Weighted clusters for the spin-1 bilinear-biquadratic model on a modulated diamond lattice, J = (0.2, 1), b = 1.5

Spins 1 sit on an infinite diamond lattice with a periodic pattern of couplings. Its 3D cell has six sites (A1 to A4, B1, B2), and A2(0,−1,0) is A2 shifted by (0,−1,0) cells. Each cell's twelve bonds form two symmetry classes:
class 1, J₁ = 0.2: A1–A2, A1–A2(0,−1,0), A3–A4, A3–A4(1,0,0) (making chains)
class 2, J₂ = 1: A1–B1, A1–B1(−1,0,0), A2–B2(0,0,−1), A2–B2(−1,0,−1), A3–B1, A3–B1(0,1,0), A4–B2, A4–B2(0,1,0) (making sheets)
H = Σ J [Sᵢ·Sⱼ + b (Sᵢ·Sⱼ)²] counts each bond once, with b = 1.5 and ħ = 1. Bound the ground-state energy per site, e.

Bounds are rounded outwards (lower ones down, upper ones up). Unless stated otherwise, gaps and percentages come from the printed numbers.

Let c₁, c₂ be the means of ⟨S·S⟩ over each class and q₁, q₂ those of ⟨(S·S)²⟩ over each class. Then e = (2/15)c₁ + (4/3)c₂ + 0.2 q₁ + 2q₂. One bond has S·S = −2, −1, 1 at total spin 0, 1, 2, with levels 0.8, 0.1, 0.5 in class 1; 4, 0.5, 2.5 in class 2. Term by term, e ≥ (2/3) × 0.1 + (4/3) × 0.5 > 0.7333.

Any state bounds e from above. These repeat a unit along the given cell vectors, perhaps with commuting or disjoint gates on top, so that interval arithmetic can evaluate them on the infinite lattice.
optimized unit | repeated by | e ≤
six unentangled spins | (1,0,0) (0,1,0) (0,0,1) | 2.2 + 10⁻⁶
two 9-site clusters | (1,0,0) (0,3,0) (0,1,1) | 1.8235
two 9-site clusters joined by six 3-site gates | (1,0,0) (0,3,0) (0,1,1) | 1.7452

For Anderson's cluster bound, spread one cell's total couplings, 0.8 for c₁, 8 for c₂, 1.2 for q₁ and 12 for q₂, over the matching terms in a cluster, to make an operator W. Averaged over its symmetry copies, ⟨W⟩ = 6e in the ground state, so e ≥ λ/6 for its lowest eigenvalue λ. The weights can be tuned, and other terms added with weights that cancel over equivalent places, since neither changes that average. These are five of 29 clusters tried with tuned weights, each the best trade-off of bound and simplicity in its size range, except IV, picked as a weaker contrast:
I, A1 with its four neighbours: A1, A2, A2(0,−1,0), B1, B1(−1,0,0)
II, a class-2 bond with two of its six neighbours and two further sites: A1, B1, A3, A3(0,−1,0), A4, A4(0,−1,0)
III, B1 with its four neighbours and three further sites: B1, A1, A1(1,0,0), A3, A3(0,−1,0), B1(−1,0,0), A2, A2(0,−1,0)
IV, a class-1 bond with its six neighbours: A1, A2, A1(0,1,0), A2(0,−1,0), B1, B1(−1,0,0), B2(0,0,−1), B2(−1,0,−1)
V, B1 with its four neighbours and five further sites: B1, A1, A1(1,0,0), A3, A3(0,−1,0), B1(−1,0,0), A2, A2(0,−1,0), A4, A4(0,−1,0)

The table has certified lower bounds on e, with the number of free weights in brackets. The gap is from a row's best bound to the best trial state's energy, relative to 1.1881, that state's depth below the infinite-temperature energy 44/15.
cluster | sites | bonds by class | equal weights | tuned weights | added pair terms | added four-site terms | gap | seconds
I | 5 | 2+2 | 0.9226 | none free | none free | none free | 69% | <0.1
II | 6 | 2+3 | 1.2833 | 1.3000 (2) | 1.3026 (4) | none free | 37% | 0.2
III | 8 | 2+5 | 1.4172 | 1.5351 (6) | 1.5492 (12) | 1.5512 (20) | 16% | 2
IV | 8 | 3+4 | 0.9267 | 0.9274 (2) | 0.9274 (4) | 0.9274 (7) | 69% | 0.3
V | 10 | 4+5 | 1.4134 | 1.5384 (8) | 1.5509 (26) | not run | 16% | 36
On III, tuned weights close 36% of the gap from 1.4172, added pair terms 4.3% and added four-site terms 0.61%. The 6 sites of II beat the 8 of IV by 0.3752.

Number the sites of III from 1 to 8. Each row's terms share its weight evenly.
for | terms | equal weight | mean in a ground state of that W | tuned weight
c₁ | 2–7, 2–8 | 0.8 | −0.466 | 0.8
c₂ | 1–2 | 1.6 | −0.213 | 2.38
c₂ | 1–3 | 1.6 | −0.640 | 1.74
c₂ | 1–4, 1–5 | 3.2 | −0.640 | 3.47
c₂ | 2–6 | 1.6 | −0.953 | 0.41
q₁ | 2–7, 2–8 | 1.2 | 1.054 | 1.2
q₂ | 1–2 | 2.4 | 1.119 | 4.05
q₂ | 1–3 | 2.4 | 1.036 | 2.47
q₂ | 1–4, 1–5 | 4.8 | 1.036 | 4.95
q₂ | 2–6 | 2.4 | 1.002 | 0.53
Equal weights let c₂ be −0.953 on 2–6 but −0.213 on the equivalent 1–2. Tuning gives these two terms the weights 0.41 and 2.4, and both means become −0.519 in a mixture of the tuned W's lowest states. For total Sᶻ = 0, 1, 2, 3, 4, W's lowest levels are 9.2091, 9.2091, 9.2263, 9.3128, 9.5634, and no other sector goes below the least of them. With these rounded weights, interval Cholesky factorization proves W ≥ 9.2090, so e ≥ 1.5348. The table's 1.5351 comes from a separate certificate, with the weights tuned to seven decimals.

That optimum still tells apart operators that the lattice makes equivalent. Added terms equalize the sets (a), (b) and (c) in turn, each the best of up to four tried, using three of the six further free weights.
set | added terms | mean just before its turn | weight
(a) | S·S on 1–7, 1–8 | 0.023 | 0.118
(a) | S·S on 6–7, 6–8 | −0.459 | −0.118
(b) | S·S on 2–4, 2–5 | −0.061 | 0.159
(b) | S·S on 3–4, 3–5 | −0.325 | −0.159
(c) | S·S on 2–3 | −0.178 | 0.079
(c) | S·S on 4–5 | −0.822 | −0.079
The ten earlier weights are now 0.8, 2.368, 1.715, 3.43, 0.487, 1.2, 3.013, 2.649, 5.299, 1.039. With this rounding, W ≥ 9.2931, so e ≥ 1.5488, a gain of 0.014. With unrounded weights, the three steps bring 44%, 18% and 38% of the gain. The table's 1.5492 comes from a separate certificate, with all twelve free weights tuned to seven decimals.

The best lower bound is the table's entry for III with added four-site terms, whose certificate isn't printed. So 1.5512 ≤ e ≤ 1.7452, which is 0.4548 to 0.6488 below the unentangled state's 2.2. Diagonalizing 12 sites with periods (1,1,0) (1,−1,0) (0,1,1) gives an uncertified 1.6320.
uncertified mean | optimum of cluster III | best trial state | difference × coefficient in e
c₁ | −0.3620 | 0.0000 | 0.0483
c₂ | −0.5216 | −0.4513 | 0.0937
q₁ | 1.0556 | 1.1496 | 0.0188
q₂ | 1.0420 | 1.0585 | 0.0330
The last column adds up to 0.1938, which differs from cluster III's gap of 0.1940 owing to rounding.

Retuning cluster III, without added terms, at other values of b gives these bounds, beside its uncertified means:
b | e ≥ | c₁ | c₂ | q₁ | q₂
0 | −1.8334 | −1.25 | −1.25 | 2.29 | 2.29
0.5 | −0.2275 | −1.20 | −1.18 | 2.14 | 2.04
1 | 0.7478 | −0.59 | −0.62 | 1.14 | 1.13
2 | 2.2868 | −0.33 | −0.49 | 1.02 | 1.02
2.5 | 3.0298 | −0.30 | −0.48 | 1.02 | 1.01
3.5 | 4.5069 | −0.28 | −0.46 | 1.01 | 1.00
Used as a trial state at another b, the original ground state has energy e + ((2/15)q₁ + (4/3)q₂)(b − 1.5), which can't be below that row's bound. Since e ≤ 1.7452, b = 0.5 gives (2/15)q₁ + (4/3)q₂ ≤ (−0.2275 − 1.7452)/(−1) ≤ 1.973.